Lehmann's and Ritz's bounds from two functions for a quadratic-plus-quartic potential in two dimensions

(a) A particle in two dimensions has H = −∇² + V with V = r⁴/2 + r²/4 (ħ²/2m = 1). E₀ < E₁ < … are its levels with angular momentum ℓ = 1. Enclose E₀ and E₁ with 2 × 2 matrices.
(b) As in (a), with ℓ = 3.

Bounds, including those on roots, are rounded outwards (lower ones down, upper ones up). Percentage gaps come from the rounded numbers as printed.

(a) Writing ψ = re^(iθ)f(r) makes f a radial function in 4 dimensions, with ∇²f = f″ + 3f′/r and weight r³.

The harmonic potential V₀ = 4r² has levels eₙ = 2(4n + 4). Since
  V − V₀ + 225/32 = r⁴/2 − 15r²/4 + 225/32 = (1/2)(r² − 15/4)² ≥ 0
min–max gives E₂ ≥ 24 − 225/32 = 543/32 > 50/3.

Put K = H − 50/3, and take χ₁ = φ = e^(−r²) and χ₂ = r²φ. Then Kχ₁ = (r⁴/2 − 15r²/4 − 26/3)φ and Kχ₂ = (r⁶/2 − 15r⁴/4 − 2r²/3 − 8)φ. Averaging over the normalized φ², ⟨rⁿ⁺²⟩/⟨rⁿ⟩ = (n + 4)/4, so ⟨r²⟩ = 1, ⟨r⁴⟩ = 3/2, ⟨r⁶⟩ = 3, ⟨r⁸⟩ = 15/2, ⟨r¹⁰⟩ = 45/2 and ⟨r¹²⟩ = 315/4. Then
  A₁₁ = (χ₁, Kχ₁) = ⟨r⁴/2 − 15r²/4 − 26/3⟩ = 3/4 − 15/4 − 26/3 = −35/3
  A₁₂ = (χ₁, Kχ₂) = ⟨r⁶/2 − 15r⁴/4 − 2r²/3 − 8⟩ = 3/2 − 45/8 − 2/3 − 8 = −307/24
  A₂₂ = (χ₂, Kχ₂) = ⟨r⁸/2 − 15r⁶/4 − 2r⁴/3 − 8r²⟩ = 15/4 − 45/4 − 1 − 8 = −33/2
  B₁₁ = (Kχ₁, Kχ₁) = ⟨r⁸/4 − 15r⁶/4 + 259r⁴/48 + 65r² + 676/9⟩ = 15/8 − 45/4 + 259/32 + 65 + 676/9 = 39983/288
  B₁₂ = (Kχ₁, Kχ₂) = ⟨r¹⁰/4 − 15r⁸/4 + 451r⁶/48 + 31r⁴ + 322r²/9 + 208/3⟩ = 45/8 − 225/8 + 451/16 + 93/2 + 322/9 + 208/3 = 22651/144
  B₂₂ = (Kχ₂, Kχ₂) = ⟨r¹²/4 − 15r¹⁰/4 + 643r⁸/48 − 3r⁶ + 544r⁴/9 + 32r²/3 + 64⟩ = 315/16 − 675/8 + 3215/32 − 9 + 272/3 + 32/3 + 64 = 18443/96
and the overlaps are S = [[1, 1], [1, 3/2]]. A is negative definite, with determinant 16631/576.

Write E = 50/3 − s. Ritz's det(A + sS) = 0 is 288s² − 4848s + 16631 = 0, with roots of at least 12.0351 and 4.7981. Lehmann's det(B + sA) = 0 is 2394864s² − 42119520s + 159948203 = 0, with roots of at most 12.0405 and 5.547. The latter is Ritz's method for 1/K on the vectors Kχ, and gives lower bounds on E₀ and E₁, since K has no third negative level.

So 4.6261 ≤ E₀ ≤ 4.6316 and 11.1196 ≤ E₁ ≤ 11.8686, gaps of 0.080% and 11% of the numerical spacing. The uncertified numerical values are 4.62865 and 11.49748.

(b) Writing ψ = r³e^(3iθ)f(r) makes f a radial function in 8 dimensions, with ∇²f = f″ + 7f′/r and weight r⁷.

The harmonic potential V₀ = 4r² has levels eₙ = 2(4n + 8). Since
  V − V₀ + 225/32 = r⁴/2 − 15r²/4 + 225/32 = (1/2)(r² − 15/4)² ≥ 0
min–max gives E₂ ≥ 32 − 225/32 = 799/32 > 74/3.

Put K = H − 74/3, and take χ₁ = φ = e^(−r²) and χ₂ = r²φ. Then Kχ₁ = (r⁴/2 − 15r²/4 − 26/3)φ and Kχ₂ = (r⁶/2 − 15r⁴/4 − 2r²/3 − 16)φ. Averaging over the normalized φ², ⟨rⁿ⁺²⟩/⟨rⁿ⟩ = (n + 8)/4, so ⟨r²⟩ = 2, ⟨r⁴⟩ = 5, ⟨r⁶⟩ = 15, ⟨r⁸⟩ = 105/2, ⟨r¹⁰⟩ = 210 and ⟨r¹²⟩ = 945. Then
  A₁₁ = (χ₁, Kχ₁) = ⟨r⁴/2 − 15r²/4 − 26/3⟩ = 5/2 − 15/2 − 26/3 = −41/3
  A₁₂ = (χ₁, Kχ₂) = ⟨r⁶/2 − 15r⁴/4 − 2r²/3 − 16⟩ = 15/2 − 75/4 − 4/3 − 16 = −343/12
  A₂₂ = (χ₂, Kχ₂) = ⟨r⁸/2 − 15r⁶/4 − 2r⁴/3 − 16r²⟩ = 105/4 − 225/4 − 10/3 − 32 = −196/3
  B₁₁ = (Kχ₁, Kχ₁) = ⟨r⁸/4 − 15r⁶/4 + 259r⁴/48 + 65r² + 676/9⟩ = 105/8 − 225/4 + 1295/48 + 130 + 676/9 = 27211/144
  B₁₂ = (Kχ₁, Kχ₂) = ⟨r¹⁰/4 − 15r⁸/4 + 451r⁶/48 + 27r⁴ + 592r²/9 + 416/3⟩ = 105/2 − 1575/8 + 2255/16 + 135 + 1184/9 + 416/3 = 57857/144
  B₂₂ = (Kχ₂, Kχ₂) = ⟨r¹²/4 − 15r¹⁰/4 + 643r⁸/48 − 11r⁶ + 1084r⁴/9 + 64r²/3 + 256⟩ = 945/4 − 1575/2 + 22505/32 − 165 + 5420/9 + 128/3 + 256 = 255721/288
and the overlaps are S = [[1, 2], [2, 5]]. A is negative definite, with determinant 10927/144.

Write E = 74/3 − s. Ritz's det(A + sS) = 0 is 144s² − 2784s + 10927 = 0, with roots of at least 13.857 and 5.475. Lehmann's det(B + sA) = 0 is 3146976s² − 62703456s + 263559233 = 0, with roots of at most 13.9 and 6.026.

So 10.766 ≤ E₀ ≤ 10.810 and 18.640 ≤ E₁ ≤ 19.192, gaps of 0.53% and 6.7% of the numerical spacing. The uncertified numerical values are 10.7781 and 19.0093.